A lower bound from an effective Hamiltonian: 6 electrons in 6 orbitals of the molecule FN[SiH3] with its N–Si bond stretched to 3.45 Å

The molecule FH₄NSi (SMILES FN[SiH3]), with its N–Si bond stretched from 1.74 to 3.45 Å. Bond lengths in Å: N–H4 1.01; Si–H5 1.46. We keep 6 electrons in 6 localized RHF/cc-pVDZ orbitals, and freeze the other 28. Filled in the mean field: 1 = σ(N–H4), 2 = σ(Si–H5), 3 = σ(N–Si). Empty: 4 = σ*(N–Si), 5 = σ*(Si–H5), 6 = σ*(N–H4).
H = Σ h_pq E_pq + ½ Σ (pq|rs) (E_pq E_rs − δ_qr E_ps), where E_pq = a†_p↑ a_q↑ + a†_p↓ a_q↓. It is defined by these rounded integrals, in millihartree, with h_pq = h_qp and (pq|rs) = (qp|rs) = (rs|pq). Any others are small, and are set to zero.
h11 = −2707, h22 = −1853, h33 = −2011, h44 = −1570, h55 = −1205, h66 = −1639, h12 = 2, h13 = −156, h14 = 26, h16 = −246, h23 = −16, h24 = 45, h25 = 29, h26 = −1, h34 = −319, h35 = 30, h36 = −48, h45 = 140, h46 = −15, h56 = 2
(11|11) = 786, (11|22) = 132, (11|33) = 437, (11|44) = 273, (11|55) = 140, (11|66) = 679, (22|22) = 590, (22|33) = 190, (22|44) = 276, (22|55) = 493, (22|66) = 128, (33|33) = 455, (33|44) = 322, (33|55) = 201, (33|66) = 403, (44|44) = 327, (44|55) = 277, (44|66) = 257, (55|55) = 460, (55|66) = 136, (66|66) = 652
(13|13) = 34, (14|14) = 16, (16|16) = 167, (23|23) = 6, (24|24) = 18, (25|25) = 114, (34|34) = 125, (35|35) = 12, (36|36) = 18, (45|45) = 22, (46|46) = 9
(11|13) = 34, (11|14) = −33, (11|15) = 7, (11|16) = 59, (11|24) = −11, (11|25) = 7, (11|34) = 169, (11|35) = −34, (11|36) = 22, (11|45) = −35, (11|46) = −6, (22|13) = −4, (22|14) = 12, (22|15) = −6, (22|16) = 6, (22|23) = −13, (22|25) = −79, (22|34) = −66, (22|35) = 37, (22|45) = 17, (33|13) = 31, (33|16) = 97, (33|23) = 8, (33|24) = −15, (33|25) = 19, (33|34) = 123, (33|35) = −25, (33|36) = 15, (33|45) = −34, (44|13) = 5, (44|14) = 6, (44|16) = 54, (44|23) = 6, (44|25) = 33, (44|34) = 7, (44|45) = −7, (44|46) = −4, (55|13) = −4, (55|14) = 12, (55|15) = −5, (55|16) = 10, (55|23) = −7, (55|24) = −4, (55|25) = −67, (55|34) = −63, (55|35) = 31, (55|45) = 13, (66|13) = 26, (66|14) = −28, (66|15) = 6, (66|16) = 19, (66|24) = −10, (66|25) = 7, (66|34) = 152, (66|35) = −31, (66|36) = 17, (66|45) = −32, (66|46) = −5
(13|14) = 18, (13|15) = −4, (13|16) = 9, (13|34) = 18, (13|35) = −4, (13|36) = 20, (13|46) = 13, (14|16) = −4, (14|34) = −12, (14|36) = 11, (14|46) = 10, (16|34) = 56, (16|35) = −12, (16|36) = 6, (16|45) = −10, (16|46) = −10, (23|24) = −8, (23|25) = 14, (23|34) = −4, (23|45) = −8, (24|35) = −6, (24|45) = 16, (25|34) = −13, (25|35) = −6, (25|45) = −9, (34|35) = −26, (34|36) = 10, (34|45) = −16, (35|45) = −4, (36|46) = 12

The aim is a lower bound on the lowest singlet level from a small matrix. The search is for the few configurations that have to be treated exactly. The exact low levels and their states were computed first, by diagonalization. No proof relies on them, but they were used to pose the problem, and help to choose where to start, which bounds to try or keep and when to stop. A ket such as |22ud00⟩ is the normalized, spin-adapted configuration with those occupations n1, n2, …, where u and d are single electrons that raise and lower the running spin by ½ (Condon–Shortley phases, creators in orbital order). Numbers are shown rounded, so 0.00 need not be exactly zero, and bounds are rounded outwards. Any number whose inputs aren't all shown comes from unrounded values, and a list of the lowest or largest may stop within a tie.

Setting up
E₁ ≤ E₂ ≤ … are the levels of H on the 175 singlet configurations of 6 electrons.
Measure energies from ⟨222000|H|222000⟩ = 2h11 + 2h22 + 2h33 + (11|11) + (22|22) + (33|33) + 4(11|22) + 4(11|33) + 4(22|33) − 2(13|13) − 2(23|23) = −2·2707 − 2·1853 − 2·2011 + 786 + 590 + 455 + 4·132 + 4·437 + 4·190 − 2·34 − 2·6 = −8355. The mean field of |222000⟩, F_pq = h_pq + Σ_r n_r [(pq|rr) − ½(pr|rq)], has F11 = −817, F22 = −625, F33 = −342, F44 = 13, F55 = 337, F66 = 596, F13 = −99, F23 = −21, F45 = 62 and F46 = −33, with the rest at most 3 in size.
The lowest diagonal energies:
  |222000⟩ at 0
  ⟨22ud00|H|22ud00⟩ = F44 − F33 − (33|44) + 2(34|34) = 13 + 342 − 322 + 2·125 = 283 (σ(N–Si) → σ*(N–Si))
  ⟨2u2d00|H|2u2d00⟩ = F44 − F22 − (22|44) + 2(24|24) = 13 + 625 − 276 + 2·18 = 398 (σ(Si–H5) → σ*(N–Si))
  ⟨220200|H|220200⟩ = 2F44 − 2F33 + (33|33) + (44|44) − 4(33|44) + 2(34|34) = 2·13 + 2·342 + 455 + 327 − 4·322 + 2·125 = 454 (σ(N–Si)² → σ*(N–Si)²)
  |2ud200⟩ at 463, |22u0d0⟩ at 502

Round 1
Gershgorin's theorem, with positive weights w, comes from a square (w_g c_f ± w_f c_g)² in the amplitudes of each two coupled configurations. Outside a chosen model space, it puts H above the diagonal matrix G_f = H_ff − R_f/w_f, with R_f = Σ |H_fg| w_g over the others outside. If the model space has m configurations, then by min-max level m + 1 is at least the lowest row G_f.
Take |222000⟩ as the model space. To reach a target t, start at w = 1 and keep raising each weight to the first whole number above R_f/(H_ff − t).
Take the target t = 0.2 H_ff − 250, the best for the fold below of ten that were tried, each raised by bisection as far as limited weights allow. 27 rows fall short, the worst needing 1154/476 = 2.4 for |22ud00⟩, 1304/613 = 2.1 for |220200⟩ and 1245/652 = 1.9 for |22u0d0⟩. The weights settle at 33 for |22ud00⟩; 32 for |220200⟩; 23 for |22u0d0⟩; 22 for |220ud0⟩; 17 for |u22d00⟩; 16 for |2udud0⟩ and |u2d200⟩; 2 to 14 for 145 more; 1 elsewhere. For example:
  |22ud00⟩: 283 − (164·32 to |220200⟩ + 101·13 to |u2020d⟩ + 8937 to 36 others)/33 = −187
Let i and j run over a model space, and on the span of the other configurations let H be at least a diagonal matrix with entries b_f > e. Completing the square in their amplitudes folds them into the effective Hamiltonian M_ij = H_ij − Σ_f H_if H_fj/(b_f − e) (Löwdin's partitioning). As H − e has no more negative eigenvalues than M − e, and M falls as e rises, level k is at least the lesser of e and M's k-th eigenvalue.
Fold into |222000⟩, with b_f = 0.2 H_ff − 250 and e = −289. This e is a round value near the best one, which was found numerically. The largest terms:
  |220200⟩: coupling 125; H_ff = 454, b_f − e = 130
  |202020⟩: coupling 114; H_ff = 1230, b_f − e = 285
  |u2ud0d⟩: coupling 78; H_ff = 1231, b_f − e = 285
  |022002⟩: coupling 167; H_ff = 1882, b_f − e = 415
Then:
  M11 = 0 − 125²/130 − 167²/415 − 114²/285 − … = −290.8
So E₁ ≥ −290.8.
A configuration with the coupling v to M's eigenvector costs the bound v²/(b_f − e), against a second-order estimate of v²/(H_ff − e). Moving it into the model space should save about the difference, but moving in a low configuration may instead raise every b_f.
Candidates:
  |22ud00⟩: H_ff = 283, v = 0, cost 0, estimate 0
  |220200⟩: H_ff = 454, v = 125, cost 120, estimate 21
  |202020⟩: H_ff = 1230, v = 114, cost 46, estimate 8.6
  |022002⟩: H_ff = 1882, v = 167, cost 67, estimate 13
Moving in each pair, with a new scan of the targets for each:
  |22ud00⟩ and |220200⟩, with t = −50: E₁ ≥ −195
  |22ud00⟩ and |202020⟩, with t = 0.2 H_ff − 170: E₁ ≥ −271
  |22ud00⟩ and |022002⟩, with t = 0.2 H_ff − 160: E₁ ≥ −258
  |220200⟩ and |202020⟩, with t = 0.2 H_ff − 160: E₁ ≥ −235
  |220200⟩ and |022002⟩, with t = 0.2 H_ff − 160: E₁ ≥ −231
  |202020⟩ and |022002⟩, with t = 0.2 H_ff − 240: E₁ ≥ −246

Round 2
Take |222000⟩, |22ud00⟩ and |220200⟩ as the model space.
Take the target t = −50. 24 rows fall short, the worst needing 916/448 = 2.0 for |2u2d00⟩, 1179/552 = 2.1 for |22u0d0⟩ and 1400/704.5 = 2.0 for |2udud0⟩. The weights settle at 8 for |22u0d0⟩; 7 for |2udud0⟩ and |220ud0⟩; 6 for |2u2d00⟩ and |2ud200⟩; 2 to 5 for 79 more; 1 elsewhere. For example:
  |22u0d0⟩: 502 − (190·7 to |220ud0⟩ + 103·5 to |u220d0⟩ + 2558 to 35 others)/8 = −48
Fold into |222000⟩, |22ud00⟩ and |220200⟩, with b_f = G_f and e = −195. The largest terms:
  |220ud0⟩: couplings −37, 10, 137; H_ff = 879, b_f − e = 236
  |u2d200⟩: couplings 17, 13, −153; H_ff = 934, b_f − e = 287
  |022002⟩: couplings 167, 0, 0; H_ff = 1882, b_f − e = 590
  |02ud02⟩: couplings 0, 167, 0; H_ff = 2192, b_f − e = 187
  |020202⟩: couplings 0, 0, 167; H_ff = 2390, b_f − e = 306
Then:
  M11 = 0 − 167²/590 − 114²/696 − 78²/391 − … = −109.5
  M22 = 283 − 167²/187 − 99²/318 − 70²/261 − … = 13.9
  M33 = 454 − 167²/306 − 153²/287 − 137²/236 − … = 115.7
  M23 = −164.0 + 101·109/676 + 42·97/391 + 13·153/287 + … = −121.5
  M12 = 0 + 78·42/391 + 67·38/347 + 19·23/184 + … = 18.6
M's lower triangle:
  |222000⟩: −109.5
  |22ud00⟩: 18.55, 13.9
  |220200⟩: 129.4, −121.5, 115.7
Its eigenvalues are −193.7, −13.3 and 227.1. So E₁ ≥ −195.
The eigenvector for E₁ is (0.81, −0.35, −0.48). Candidates:
  |22u0d0⟩: H_ff = 502, v = −3.5, cost 0.084, estimate 0.018
  |220ud0⟩: H_ff = 879, v = −98.4, cost 41, estimate 9.0
  |2ud200⟩: H_ff = 463, v = 17, cost 1.7, estimate 0.44
  |022002⟩: H_ff = 1882, v = 135, cost 31, estimate 8.8
  |020202⟩: H_ff = 2390, v = −79, cost 21, estimate 2.4
Moving in each pair, with a new scan of the targets for each:
  |22u0d0⟩ and |220ud0⟩, with t = −10: E₁ ≥ −151
  |22u0d0⟩ and |2ud200⟩, with t = 0.2 H_ff − 40: E₁ ≥ −188
  |22u0d0⟩ and |022002⟩, with t = −10: E₁ ≥ −175
  |22u0d0⟩ and |020202⟩, with t = −10: E₁ ≥ −183
  |220ud0⟩ and |2ud200⟩, with t = 50: E₁ ≥ −160
  |220ud0⟩ and |022002⟩, with t = −10: E₁ ≥ −139
  |220ud0⟩ and |020202⟩, with t = −10: E₁ ≥ −157
  |2ud200⟩ and |022002⟩, with t = 0.2 H_ff − 110: E₁ ≥ −179
  |2ud200⟩ and |020202⟩, with t = −40: E₁ ≥ −185
  |022002⟩ and |020202⟩, with t = 0.2 H_ff − 120: E₁ ≥ −179

Round 3
Take |222000⟩, |22ud00⟩, |220200⟩, |220ud0⟩ and |022002⟩ as the model space.
Take the target t = −10. 22 rows fall short, the worst needing 916/408 = 2.2 for |2u2d00⟩, 988/473 = 2.1 for |2ud200⟩ and 1362/664.5 = 2.0 for |2udud0⟩. The weights settle at 7 for |2u2d00⟩, |2ud200⟩ and |2udud0⟩; 6 for |22u0d0⟩; 5 for |u22d00⟩, |2uudd0⟩ and |u220d0⟩; 2 to 4 for 75 more; 1 elsewhere. For example:
  |2u2d00⟩: 398 − (81·7 to |2ud200⟩ + 167·2 to |0u2d02⟩ + 1779 to 38 others)/7 = 15
Fold into |222000⟩, |22ud00⟩, |220200⟩, |220ud0⟩ and |022002⟩, with b_f = G_f and e = −139. The largest terms:
  |22u0d0⟩: couplings 1.4, 44, −23, −190, 0; H_ff = 502, b_f − e = 177
  |u2d200⟩: couplings 17, 13, −153, 0, 0; H_ff = 934, b_f − e = 289
  |u2dud0⟩: couplings 0, −2.1, 0, −174, 0; H_ff = 1419.5, b_f − e = 393
  |u2ud0d⟩: couplings 78, −42, 97, −15, 97; H_ff = 1231, b_f − e = 175
  |u2020d⟩: couplings 0, 101, −109, −20, 0; H_ff = 1549, b_f − e = 407
  |02ud02⟩: couplings 0, 167, 0, 0, −40; H_ff = 2192, b_f − e = 433
Then:
  M11 = 0 − 78²/175 − 67²/178 − 114²/659 − … = −90.1
  M22 = 283 − 167²/433 − 101²/407 − 99²/422 − … = 84.7
  M33 = 454 − 153²/289 − 97²/175 − 167²/829 − … = 207.9
  M44 = 879 − 190²/177 − 174²/393 − 165²/515 − … = 338.9
  M35 = 0 − 97·97/175 − 167·125/829 − 30·30/178 + … = −87.1
M's lower triangle:
  |222000⟩: −90.1
  |22ud00⟩: 34.4, 84.7
  |220200⟩: 78.45, −90.3, 207.9
  |220ud0⟩: −17.6, 44.1, 97.1, 338.9
  |022002⟩: 106.8, 61.7, −87.1, 27.1, 1745.14
Its eigenvalues are −138.8, 47.2, 227.9, 391.4 and 1758.9. So E₁ ≥ −139.

A trial state for E₁
Let ψ be the normalized lowest state in a trial space of selected configurations, with the mean μ (an upper bound), the residual r = (H − μ)ψ and the variance σ² = |r|². Select |222000⟩, |22ud00⟩, |220200⟩, |220ud0⟩ and |022002⟩. Then μ = −57.3 and σ² = 28800. Here ψ = 0.94|222000⟩ − 0.30|220200⟩ − 0.15|22ud00⟩ + 0.08|220ud0⟩ − 0.08|022002⟩.

Result
So E₁ lies in [−139, −57.3], a window of 81.7. Diagonalization gives E₁ = −81.2 and E₂ = 132 (computed).

A second case: 5 electrons in a doublet, with the same Hamiltonian

The aim is a lower bound on the lowest doublet level from a small matrix. The search is for the few configurations that have to be treated exactly. Again the exact levels and states were used to pose the problem, and help to choose where to start, which bounds to try or keep and when to stop.

Setting up
E₁ ≤ E₂ ≤ … are the levels of H on the 210 doublet configurations of 5 electrons.
Measure energies from ⟨22u000|H|22u000⟩ = 2h11 + 2h22 + h33 + (11|11) + (22|22) + 4(11|22) + 2(11|33) + 2(22|33) − (13|13) − (23|23) = −2·2707 − 2·1853 − 2011 + 786 + 590 + 4·132 + 2·437 + 2·190 − 34 − 6 = −8013. The mean field of |22u000⟩ has F11 = −1237, F22 = −812, F33 = −569.5, F44 = −246.5, F55 = 142, F66 = 202, F13 = −114.5, F16 = −88, F23 = −25, F25 = −17, F34 = −61.5, F45 = 83 and F46 = −28, with the rest at most 13.5 in size.
The lowest diagonal energies:
  |22u000⟩ at 0
  ⟨2u2000|H|2u2000⟩ = F33 − F22 + ½(33|33) − (22|33) + ½(23|23) = −569.5 + 812 + ½·455 − 190 + ½·6 = 283 (σ(Si–H5) → σ(N–Si))
  ⟨220u00|H|220u00⟩ = F44 − F33 + ½(33|33) − (33|44) + ½(34|34) = −246.5 + 569.5 + ½·455 − 322 + ½·125 = 291 (σ(N–Si) → σ*(N–Si))
  |2udu00⟩ at 307.5, |2uud00⟩ at 438.5, |u22000⟩ at 475

Round 1
Take |22u000⟩ as the model space.
Take the target t = 0.2 H_ff − 320, the best for the fold below of ten that were tried, each raised by bisection as far as limited weights allow. 43 rows fall short, the worst needing 1248/553 = 2.3 for |220u00⟩, 1235/566 = 2.2 for |2udu00⟩ and 1375/671 = 2.0 for |2uud00⟩. The weights settle at 32 for |2udu00⟩; 31 for |2u2000⟩; 30 for |220u00⟩ and |2u0200⟩; 29 for |2uud00⟩; 25 for |2ud0u0⟩; 23 for |u2du00⟩; 2 to 22 for 190 more; 1 elsewhere. For example:
  |2udu00⟩: 307.5 − (93·29 to |2uud00⟩ + 66·25 to |2ud0u0⟩ + 13716 to 59 others)/32 = −257
Fold into |22u000⟩, with b_f = 0.2 H_ff − 320 and e = −386. This e is a round value near the best one, which was found numerically. The largest terms:
  |220u00⟩: coupling −123; H_ff = 291, b_f − e = 124
  |20u020⟩: coupling 114; H_ff = 1214, b_f − e = 309
  |u22000⟩: coupling 99; H_ff = 475, b_f − e = 161
  |02u002⟩: coupling 167; H_ff = 1934, b_f − e = 453
Then:
  M11 = 0 − 123²/124 − 167²/453 − 99²/161 − … = −386.51
So E₁ ≥ −386.6.
Candidates:
  |220u00⟩: H_ff = 291, v = −123, cost 122, estimate 22
  |2u2000⟩: H_ff = 283, v = 21, cost 3.6, estimate 0.66
  |2udu00⟩: H_ff = 307.5, v = −11.3, cost 1.0, estimate 0.18
  |u22000⟩: H_ff = 475, v = 99, cost 61, estimate 11
  |02u002⟩: H_ff = 1934, v = 167, cost 62, estimate 12
Moving in each pair, with a new scan of the targets for each:
  |220u00⟩ and |2u2000⟩, with t = 0.2 H_ff − 250: E₁ ≥ −298
  |220u00⟩ and |2udu00⟩, with t = 0.2 H_ff − 250: E₁ ≥ −298
  |220u00⟩ and |u22000⟩, with t = 0.2 H_ff − 290: E₁ ≥ −314
  |220u00⟩ and |02u002⟩, with t = 0.2 H_ff − 290: E₁ ≥ −301
  |2u2000⟩ and |2udu00⟩, with t = 0.2 H_ff − 270: E₁ ≥ −356
  |2u2000⟩ and |u22000⟩, with t = 0.2 H_ff − 260: E₁ ≥ −328
  |2u2000⟩ and |02u002⟩, with t = 0.2 H_ff − 290: E₁ ≥ −347
  |2udu00⟩ and |u22000⟩, with t = 0.2 H_ff − 260: E₁ ≥ −331
  |2udu00⟩ and |02u002⟩, with t = 0.2 H_ff − 280: E₁ ≥ −342
  |u22000⟩ and |02u002⟩, with t = 0.2 H_ff − 300: E₁ ≥ −334

Round 2
Take |22u000⟩, |220u00⟩ and |2udu00⟩ as the model space.
Take the target t = 0.2 H_ff − 250. 47 rows fall short, the worst needing 986/476 = 2.1 for |2u2000⟩, 1282/601 = 2.1 for |2uud00⟩ and 1472/712 = 2.1 for |2u0200⟩. The weights settle at 32 for |2u2000⟩; 31 for |2u0200⟩; 28 for |2uud00⟩; 26 for |2ud0u0⟩; 24 for |2u0du0⟩ and |2u0ud0⟩; 2 to 23 for 189 more; 1 elsewhere. For example:
  |2u2000⟩: 283 − (125·31 to |2u0200⟩ + 71·28 to |2uud00⟩ + 9290 to 39 others)/32 = −191
Fold into |22u000⟩, |220u00⟩ and |2udu00⟩, with b_f = 0.2 H_ff − 250 and e = −298. The largest terms:
  |2uud00⟩: couplings −9.8, 0, −93; H_ff = 438.5, b_f − e = 136
  |u22000⟩: couplings 99, −18, 0; H_ff = 475, b_f − e = 143
  |u2du00⟩: couplings 13, −168, −2; H_ff = 776.5, b_f − e = 203
  |u20u0d⟩: couplings −69, 148, 0; H_ff = 1316, b_f − e = 311
  |02u002⟩: couplings 167, 0, 0; H_ff = 1934, b_f − e = 435
Then:
  M11 = 0 − 99²/143 − 167²/435 − 114²/291 − … = −284.2
  M22 = 291 − 168²/203 − 148²/311 − 167²/498 − … = −147.0
  M33 = 307.5 − 93²/136 − 167²/493 − 84²/191 − … = 1.5
  M12 = −123 + 69·148/311 + 96·69/250 − 26·104/197 + … = −39.5
  M23 = −32.5 + 23·47/163 − 17·82/236 + 104·7.1/197 + … = −24.2
M's lower triangle:
  |22u000⟩: −284.2
  |220u00⟩: −39.5, −147.0
  |2udu00⟩: −15.4, −24.2, 1.5
Its eigenvalues are −296.3, −139.1 and 5.6. So E₁ ≥ −298.
The eigenvector for E₁ is (0.96, 0.27, 0.07). Candidates:
  |2u2000⟩: H_ff = 283, v = 17.5, cost 2.9, estimate 0.53
  |2u0200⟩: H_ff = 577, v = −2.8, cost 0.047, estimate 0.009
  |20u020⟩: H_ff = 1214, v = 110, cost 42, estimate 8.0
  |u22000⟩: H_ff = 475, v = 90.4, cost 57, estimate 11
  |02u002⟩: H_ff = 1934, v = 161, cost 59, estimate 12
Moving in each pair, with a new scan of the targets for each:
  |2u2000⟩ and |2u0200⟩, with t = 0.2 H_ff − 200: E₁ ≥ −273
  |2u2000⟩ and |20u020⟩, with t = 0.2 H_ff − 210: E₁ ≥ −265
  |2u2000⟩ and |u22000⟩, with t = −110: E₁ ≥ −236
  |2u2000⟩ and |02u002⟩, with t = 0.2 H_ff − 210: E₁ ≥ −254
  |2u0200⟩ and |20u020⟩, with t = 0.2 H_ff − 200: E₁ ≥ −261
  |2u0200⟩ and |u22000⟩, with t = −120: E₁ ≥ −248
  |2u0200⟩ and |02u002⟩, with t = 0.2 H_ff − 200: E₁ ≥ −250
  |20u020⟩ and |u22000⟩, with t = −230: E₁ ≥ −276
  |20u020⟩ and |02u002⟩, with t = 0.2 H_ff − 250: E₁ ≥ −267
  |u22000⟩ and |02u002⟩, with t = 0.2 H_ff − 240: E₁ ≥ −275

Round 3
Take |22u000⟩, |220u00⟩, |2udu00⟩, |2u2000⟩ and |u22000⟩ as the model space.
Take the target t = −110. 27 rows fall short, the worst needing 1211/548.5 = 2.2 for |2uud00⟩, 1207/637 = 1.9 for |2ud0u0⟩ and 1347/687 = 2.0 for |2u0200⟩. The weights settle at 8 for |2uud00⟩, |2ud0u0⟩ and |2u0200⟩; 7 for |2uu0d0⟩, |2u0du0⟩ and |2u0ud0⟩; 2 to 5 for 121 more; 1 elsewhere. For example:
  |2uud00⟩: 438.5 − (61·8 to |2u0200⟩ + 72·5 to |uu2d00⟩ + 3525 to 57 others)/8 = −108
Fold into |22u000⟩, |220u00⟩, |2udu00⟩, |2u2000⟩ and |u22000⟩, with b_f = G_f and e = −236. The largest terms:
  |2uud00⟩: couplings −9.8, 0, −93, 71, 0; H_ff = 438.5, b_f − e = 128
  |2u0200⟩: couplings 0, −23, 47, 125, 0; H_ff = 577, b_f − e = 132
  |u2ud00⟩: couplings −21, 15, 0, 0, −185; H_ff = 849.5, b_f − e = 230
  |u2du00⟩: couplings 13, −168, −2, 0, 132; H_ff = 776.5, b_f − e = 257
  |u20200⟩: couplings 12, −23, 0, 0, 125; H_ff = 1239, b_f − e = 170
  |u20u0d⟩: couplings −69, 148, 0, 0, 12; H_ff = 1316, b_f − e = 353
Then:
  M11 = 0 − 167²/479 − 114²/409 − 96²/320 − … = −168.5
  M22 = 291 − 168²/257 − 148²/353 − 100²/206 − … = −76.1
  M33 = 307.5 − 93²/128 − 66²/149 − 84²/260 − … = 73.4
  M44 = 283 − 125²/132 − 71²/128 − 81²/189 − … = 11.0
  M25 = −18 + 168·132/257 + 23·125/170 + 15·185/230 + … = 87.3
M's lower triangle:
  |22u000⟩: −168.5
  |220u00⟩: −59.0, −76.1
  |2udu00⟩: −26.2, −22.1, 73.4
  |2u2000⟩: 33.3, 25.7, −66.9, 11.0
  |u22000⟩: 66.3, 87.3, 3.9, −2.4, 103.2
Its eigenvalues are −235.9, −58.1, −30.5, 117.9 and 149.6. So E₁ ≥ −236.

A trial state for E₁
Select |22u000⟩, |220u00⟩, |2udu00⟩, |2u2000⟩ and |u22000⟩. Then μ = −61.47 and σ² = 61600. Here ψ = 0.93|22u000⟩ + 0.32|220u00⟩ − 0.16|u22000⟩ − 0.05|2u2000⟩ + 0.05|2udu00⟩.

Result
So E₁ lies in [−236, −61.4], a window of 174.6. Diagonalization gives E₁ = −107.1 and E₂ = 131 (computed).